30 strictly correlated electrons in a power-law cloud with a dome-shaped core

In continuous three-dimensional space, 30 electrons have a density ρ that is the sum of a part ∝ (1 − r²/4) for r < 2, holding 8, and a part ∝ (1 + r²/36)⁻⁵, holding 22. Pairs at distance d repel with w = 1/d. V is the least mean repulsion of any plan, a joint distribution of the 30 positions with density ρ.

Bounds on V are rounded outwards (lower ones down, upper ones up), and percentages come from the printed numbers unless stated otherwise. Each ⟨1/r⟩_k is rounded up.

A simple plan puts electron k in the k-th concentric shell of unit charge, in a random direction. By Newton's theorem it sees the inner ones as central charges, so V ≤ Σ(k − 1)⟨1/r⟩_k ≤ 1·1.24 + 2·1.03 + 3·0.900 + 4·0.815 + 5·0.750 + 6·0.697 + 7·0.652 + 8·0.612 + 9·0.575 + 10·0.536 + 11·0.485 + 12·0.436 + 13·0.398 + 14·0.367 + 15·0.341 + 16·0.319 + 17·0.299 + 18·0.282 + 19·0.265 + 20·0.250 + 21·0.236 + 22·0.222 + 23·0.208 + 24·0.195 + 25·0.181 + 26·0.167 + 27·0.151 + 28·0.132 + 29·0.0992 ≤ 128.

Upper bounds. The mean number N(r) within r is 1, 2, … at r = 0.706, 0.904, 1.05, 1.17, 1.28, 1.39, 1.49, 1.58, 1.69, 1.80, 1.95, 2.19, 2.41, 2.63, 2.83, 3.04, 3.24, 3.45, 3.67, 3.89, 4.13, 4.38, 4.66, 4.97, 5.33, 5.76, 6.31, 7.06, 8.37. Cut ρ into 3000 thin shells of equal weight, deal them into 100 equally likely configurations, optimize each one's angles and rotate it at random. Placing electrons at N(r) = t, 1 + t, 2 + t, … for 0 < t < 1 gives V ≤ 115.773, the zigzag t, 2 − t, 2 + t, 4 − t, 4 + t, … gives 115.714, and annealing the deal gives 115.674 (30 s).

Lower bounds. Suppose w ≥ g = u(r) + u(r′) + Σ_{l≤L} K_l(r, r′) P_l(cos θ) at all radii and mutual angles θ, where each kernel K_l is positive semidefinite. Summed over all pairs and self-pairs, its term is a sum of squared multipole moments, which average at least those of ρ (zero for l > 0). So V ≥ 29∫ρu + ½∬ρρK₀ − ½Σ∫ρK_l(r, r). A semidefinite program finds g in 22 radial splines, and interval arithmetic checks it everywhere, lowering it slightly where needed. Gaps to the best plan are relative to its repulsion:
L | unknowns | V ≥ | gap | time | g at r = r′ = 2.8
0 | 253 | 83.434 | 28% | 5 s | 0.178
1 | 506 | 107.773 | 6.8% | 11 s | 0.252 + 0.117 cos θ
2 | 759 | 112.754 | 2.5% | 16 s | 0.276 + 0.154 cos θ + 0.057 P₂
3 | 1012 | 114.875 | 0.69% | 22 s | 0.292 + 0.181 cos θ + 0.091 P₂ + 0.034 P₃
4 | 1265 | 115.339 | 0.29% | 27 s | 0.299 + 0.195 cos θ + 0.110 P₂ + 0.050 P₃ + 0.015 P₄
6 | 1771 | 115.429 | 0.21% | 45 s | 0.303 + 0.203 cos θ + 0.120 P₂ + 0.061 P₃ + 0.023 P₄ + 0.007 P₅
8 | 2277 | 115.438 | 0.20% | 70 s | 0.303 + 0.203 cos θ + 0.120 P₂ + 0.061 P₃ + 0.023 P₄ + 0.007 P₅
Terms of g under 0.0005 in size are left out.

So 115.438 ≤ V ≤ 115.674. What follows is uncertified. In the best plan, multipole fluctuations account for 2% of the unrounded gap (l = 3) and 3% (l = 4). The rest is any other l, w − g on the plan's pairs, and discretization.

The bound's derivative approximates the Kantorovich potential v = δV/δρ; a trap −v would balance the repulsion. The last three columns are averages over the best plan, for an electron at r and for the count within r:
r | N(r) | ρ | v − v(12) | r² × outward force | distance to nearest neighbour | count's variance
0.41 | 0.21 | 0.70 | 10.6 | 0.19 | 1.2 | 0.2
0.59 | 0.60 | 0.67 | 10.3 | 0.55 | 1.2 | 0.2
1.1 | 3.39 | 0.53 | 9.31 | 2.88 | 1.3 | 1.2
1.5 | 7.15 | 0.36 | 8.33 | 5.57 | 1.4 | 1.4
1.8 | 9.99 | 0.20 | 7.57 | 7.63 | 1.5 | 0.8
2.5 | 13.41 | 0.059 | 6.11 | 11.79 | 1.9 | 0.9
3.2 | 16.79 | 0.038 | 4.94 | 15.25 | 2.3 | 2.0
3.8 | 19.60 | 0.024 | 4.13 | 17.69 | 2.6 | 0.8
4.7 | 23.13 | 0.012 | 3.17 | 20.64 | 3.2 | 1.9
5.9 | 26.28 | 0.0045 | 2.22 | 23.39 | 3.9 | 0.9
9.4 | 29.41 | 0.00027 | 0.633 | 26.99 | 6.6 | 0.3
12 | 29.83 | 4.2×10⁻⁵ | 0 | 27.99 | 8.9 | 0.1

How closely the rounded series for g follow w at r = r′ = 2.8:
θ | w | L = 1 | L = 2 | L = 4 | L = 8
15° | 1.368 | 0.365 | 0.476 | 0.637 | 0.676
30° | 0.690 | 0.353 | 0.445 | 0.553 | 0.573
45° | 0.467 | 0.335 | 0.399 | 0.449 | 0.454
60° | 0.357 | 0.311 | 0.346 | 0.357 | 0.357
75° | 0.293 | 0.282 | 0.293 | 0.290 | 0.292
90° | 0.253 | 0.252 | 0.248 | 0.250 | 0.252
105° | 0.225 | 0.222 | 0.213 | 0.224 | 0.224
120° | 0.206 | 0.194 | 0.192 | 0.205 | 0.206
150° | 0.185 | 0.151 | 0.178 | 0.183 | 0.184
180° | 0.179 | 0.135 | 0.179 | 0.179 | 0.175

Each program's dual is a relaxed pair distribution. In any plan 30 + 2⟨Σ_{i<j} P_l(cos θ)⟩ is a mean square, but these distributions need to keep it nonnegative only for l ≤ L:
l | L = 1 | L = 2 | L = 4 | L = 8 | plan
1 | 0.3 | 0.1 | 0.2 | 0.3 | 0.3
2 | −394 | 1.5 | 0.7 | 0.6 | 0.6
3 | 73 | −399 | 3 | 4 | 4
4 | 337 | 306 | 4 | 2.6 | 3
5 | −22 | 14 | −144 | 17 | 12
6 | −210 | 287 | 217 | 68 | 84